Density-matrix bounds for HOSi⁻ as the O–H bond stretches, (8e, 7o)

The model geometry is Cs, with these bond lengths in Å: Si–O 1.77; O–H 0.96. Angle: H–O–Si 104°. From there O–H is set to r = 0.8, 0.96, 1.2, 1.4, 1.6, 1.9 and 2.4 Å, the pieces moving rigidly. At each point H is the Coulomb Hamiltonian of 8 electrons in the 7 natural orbitals of a ¹A′ CASSCF/def2-SVP solution, with 8 inner orbitals (6 a′, 2 a″) kept full. This finite model is defined by its integrals in double precision, and its lower bounds say nothing about the continuum.

Orbitals at 0.96 Å (Cs labels; main atomic weights):
1 (a′): on Si; Si 3p 63%, Si 3s 33%
2 (a′): σ(Si–O); O 2p 68%, Si 3p 14%
3 (a′): σ(O–H); O 2p 66%, H 1s 30%
4 (a′): on Si; Si 3s 50%, Si 3p 44%
5 (a″): Si 3pπ
6 (a′): σ*(O–H); H 1s 58%, O 2p 24%, non-valence 10%
7 (a′): σ*(Si–O); Si 3p 43%, O 2p 11%, non-valence 34%

E(r) is H's lowest singlet eigenvalue, in millihartree (mEh) from −364.127 hartree. The correlation energy will mean its depth below the restricted Hartree–Fock solution of H that is reached from Φ, the closed-shell determinant of these orbitals with most weight in that state. How do the lower bounds hold up along this path, and do MP2 or coupled cluster fall below them?

Energy bounds are rounded outwards (lower ones down, upper ones up), and MP2, CCSD and CCSD(T) energies towards E. The bounds' gaps, and the percentages that follow, come from the printed numbers.

⟨H⟩ is linear in the one- and two-electron density matrices (the moments), so its minimum under conditions that every state obeys is a lower bound, here certified in interval arithmetic. The minimizing moments are called the optimum. With annihilators a, occupations n = a†a and their total N, ⟨B†B⟩ ≥ 0 for any linear combination B of monomials aa (D), a†a† (Q) or a†a (G). For aaa (T1) or a†aa (T2), the three-electron terms cancel in ⟨B†B + BB†⟩ ≥ 0. The moments are spin-invariant, and obey the sum rules ⟨X(N − 8)⟩ = ⟨XS_z⟩ = 0 for X = 1 or a†a.

Full CI gives the trial state Ψ (¹A′), which is numerically exact, so the gaps below are the lower bounds' own slack.
r | natural occupations | weight of Φ | correlation energy | E ≤
0.8 Å | 2.00 1.99 1.98 1.94 0.06 0.02 0.01 | 0.95 | 59.8 | −28.364
0.96 Å | 2.00 1.98 1.98 1.94 0.06 0.02 0.02 | 0.95 | 67.0 | −66.676
1.2 Å | 2.00 1.98 1.95 1.93 0.06 0.06 0.02 | 0.93 | 81.1 | −36.619
1.4 Å | 2.00 1.98 1.94 1.89 0.11 0.06 0.02 | 0.90 | 96.4 | −2.338
1.6 Å | 1.98 1.96 1.94 1.80 0.23 0.05 0.04 | 0.85 | 112 | 16.745
1.9 Å | 1.97 1.96 1.94 1.53 0.50 0.05 0.04 | 0.72 | 134 | 20.015
2.4 Å | 1.98 1.97 1.95 1.25 0.77 0.04 0.04 | 0.59 | 155 | 21.503

Lower bounds, with each gap as a share of the correlation energy:
r | DQ | DQG | DQG+T1 | DQG+T1+T2
0.8 Å | −132.4 (174%) | −30.52 (3.6%) | −28.940 (0.96%) | −28.439 (0.13%)
0.96 Å | −191.8 (187%) | −69.21 (3.8%) | −67.424 (1.1%) | −66.790 (0.17%)
1.2 Å | −262 (278%) | −40.35 (4.6%) | −37.889 (1.6%) | −36.771 (0.19%)
1.4 Å | −309 (318%) | −8.94 (6.8%) | −4.50 (2.2%) | −2.577 (0.25%)
1.6 Å | −356 (333%) | 3.82 (12%) | 12.24 (4.0%) | 16.173 (0.51%)
1.9 Å | −321 (254%) | 8.51 (8.6%) | 15.44 (3.4%) | 19.461 (0.41%)
2.4 Å | −283 (196%) | 12.63 (5.7%) | 17.90 (2.3%) | 21.095 (0.26%)
mean seconds | 0.08 | 0.2 | 0.3 | 2.2

Next is the DQG optimum, uncertified. An eigenvalue is the least value of a condition's mean square over B with coefficients of norm 1 (– if above −10⁻⁵).
r | DQG gap | largest difference from Ψ's occupations | T1 eigenvalue | T2 eigenvalue | gap closed by T1
0.8 Å | 2.156 | 0.0039 | −0.0028 | −0.0057 | 73%
0.96 Å | 2.534 | 0.0040 | −0.0031 | −0.0074 | 70%
1.2 Å | 3.731 | 0.0052 | −0.0034 | −0.013 | 66%
1.4 Å | 6.602 | 0.017 | −0.0085 | −0.021 | 67%
1.6 Å | 12.925 | 0.048 | −0.019 | −0.031 | 65%
1.9 Å | 11.505 | 0.030 | −0.019 | −0.032 | 60%
2.4 Å | 8.873 | 0.019 | −0.016 | −0.027 | 59%

At 0.96 Å, Ψ has the leading weights |2222000⟩ 0.948, |2220200⟩ 0.029, |2202020⟩ 0.0079 (digits are occupations of that point's natural orbitals, in order). The DQG optimum violates T2, for example on orbitals 2 [σ(Si–O)], 3 [σ(O–H)], 6 [σ*(O–H)] and 7 [σ*(Si–O)]. Take B₁ = a†₇↓a₆↑a₂↑ and B₂ = a†₇↓a₇↑a₃↑ (braces are anticommutators).
rounded mean of | Ψ | DQG
{B₁†, B₁} = n₂↑n₆↑(1−n₇↓) + (1−n₂↑)(1−n₆↑)n₇↓ = n₇↓ + n₂↑n₆↑ − n₂↑n₇↓ − n₆↑n₇↓ | 0.0142 | 0.0145
{B₂†, B₂} = n₃↑n₇↑(1−n₇↓) + (1−n₃↑)(1−n₇↑)n₇↓ | 0.0036 | 0.0024
{B₁†, B₂} = [(1−n₇↓) + n₇↓]a†₂↑a†₆↑a₇↑a₃↑ = a†₂↑a†₆↑a₇↑a₃↑ | −0.0067 | −0.0069
In the last column the cross term's size exceeds the Cauchy–Schwarz limit √(0.0145×0.0024) = 0.0059. For B = B₁ + 2B₂, ⟨B†B + BB†⟩ = 0.0145 + 4×0.0024 − 4×0.0069 = −0.0035, against 0.0018 in Ψ. Alone, this 2×2 block gives E ≥ −69.09, closing 4.7% of the gap.

That optimum also violates T1, for example on orbitals 2 [σ(Si–O)], 4 [on Si] and 7 [σ*(Si–O)]. For B = a₇↑a₄↑a₂↑, {B†, B} = n₂↑n₄↑n₇↑ + (1−n₂↑)(1−n₄↑)(1−n₇↑) = 1 − n₂↑ − n₄↑ − n₇↑ + n₂↑n₄↑ + n₂↑n₇↑ + n₄↑n₇↑ has the mean 0.0007 in Ψ, but −0.0005 in that optimum. Alone, this inequality gains next to nothing.

At 1.6 Å, where the DQG gap is largest in mEh, Ψ has the leading weights |2222000⟩ 0.846, |2220200⟩ 0.094, |2202020⟩ 0.016. The DQG optimum violates T1, for example on orbitals 1 [σ(Si–O)], 2 [in-plane π(Si–O)], 3 [on Si] and 7 [σ*(Si–O)]. Take B₁ = a₇↑a₃↑a₁↑ and B₂ = a₇↑a₃↑a₂↑.
rounded mean of | Ψ | DQG
{B₁†, B₁} = n₁↑n₃↑n₇↑ + (1−n₁↑)(1−n₃↑)(1−n₇↑) = 1 − n₁↑ − n₃↑ − n₇↑ + n₁↑n₃↑ + n₁↑n₇↑ + n₃↑n₇↑ | 0.0070 | 0.0022
{B₂†, B₂} = n₂↑n₃↑n₇↑ + (1−n₂↑)(1−n₃↑)(1−n₇↑) | 0.0035 | 0.0020
{B₁†, B₂} = [n₃↑n₇↑ − (1−n₃↑)(1−n₇↑)]a†₁↑a₂↑ = −(1 − n₃↑ − n₇↑)a†₁↑a₂↑ | −0.0044 | −0.0055
In the last column the cross term's size exceeds the Cauchy–Schwarz limit √(0.0022×0.0020) = 0.0021. For B = B₁ + B₂, ⟨B†B + BB†⟩ = 0.0022 + 0.0020 − 2×0.0055 = −0.0068, against 0.0017 in Ψ. Alone, this 2×2 block gives E ≥ 4.00, closing 1.4% of the gap.

That optimum also violates T2, for example on orbitals 5 [σ*(O–H)] and 6 [Si 3pπ]. For B = a†₆↓a₆↑a₅↑, {B†, B} = n₅↑n₆↑(1−n₆↓) + (1−n₅↑)(1−n₆↑)n₆↓ = n₆↓ + n₅↑n₆↑ − n₅↑n₆↓ − n₆↑n₆↓ has the rounded mean 0.000 in Ψ, but −0.004 in that optimum. Alone, this inequality gives E ≥ 3.92, closing 0.8% of the gap.

At 2.4 Å, Ψ has the leading weights |2222000⟩ 0.588, |2220200⟩ 0.360, |1212101⟩ 0.0077. The DQG optimum violates T1, for example on orbitals 2 [σ(Si–O)], 3 [nonbonding] and 7 [σ*(Si–O)]. For B = a₇↑a₃↑a₂↑, {B†, B} = n₂↑n₃↑n₇↑ + (1−n₂↑)(1−n₃↑)(1−n₇↑) = 1 − n₂↑ − n₃↑ − n₇↑ + n₂↑n₃↑ + n₂↑n₇↑ + n₃↑n₇↑ has the mean 0.001 in Ψ, but −0.005 in that optimum. Alone, this inequality, the better of two tried, gives E ≥ 12.96, closing 3.7% of the gap.

MP2, CCSD (iterated from the CISD amplitudes) and CCSD(T) are floating-point values for the same H, on the restricted Hartree–Fock solution that Φ relaxes to. A value below a lower bound is marked with the first rung that shows it. Unmarked values lie above E.
r | HOMO–LUMO gap (hartree) | MP2 | CCSD | CCSD(T)
0.8 Å | 0.35 | −12.6 | −28.203 | −28.289
0.96 Å | 0.35 | −48.9 | −66.47 | −66.564
1.2 Å | 0.35 | −13.9 | −36.27 | −36.420
1.4 Å | 0.36 | 27.3 | −1.56 | −1.97
1.6 Å | 0.30 | 53.4 | 21.3 | 18.24
1.9 Å | 0.23 | 65.3 | 29.9 | 21.80
2.4 Å | 0.18 | 79.3 | 30.4 | 20.53 < DQG+T1+T2
CCSD(T) is below this H's exact energy at 2.4 Å, by at least 21.095 − 20.53 = 0.565 mEh (0.36% of the correlation energy).

One point's lower bound and another's upper bound enclose E(2.4 Å) − E(0.96 Å), which the trial energies put at 88.179.
conditions | at least | at most | width over that
DQG | 12.63 − (−66.676) = 79.306 | 21.503 − (−69.21) = 90.713 | 13%
DQG+T1 | 17.90 − (−66.676) = 84.576 | 21.503 − (−67.424) = 88.927 | 4.9%
DQG+T1+T2 | 21.095 − (−66.676) = 87.771 | 21.503 − (−66.790) = 88.293 | 0.59%
DQG proves that 0.96 Å is the lowest of these points in this orbital space, whereas DQ cannot rule out 0.8 Å, 1.2 Å, 1.4 Å, 1.6 Å, 1.9 Å or 2.4 Å.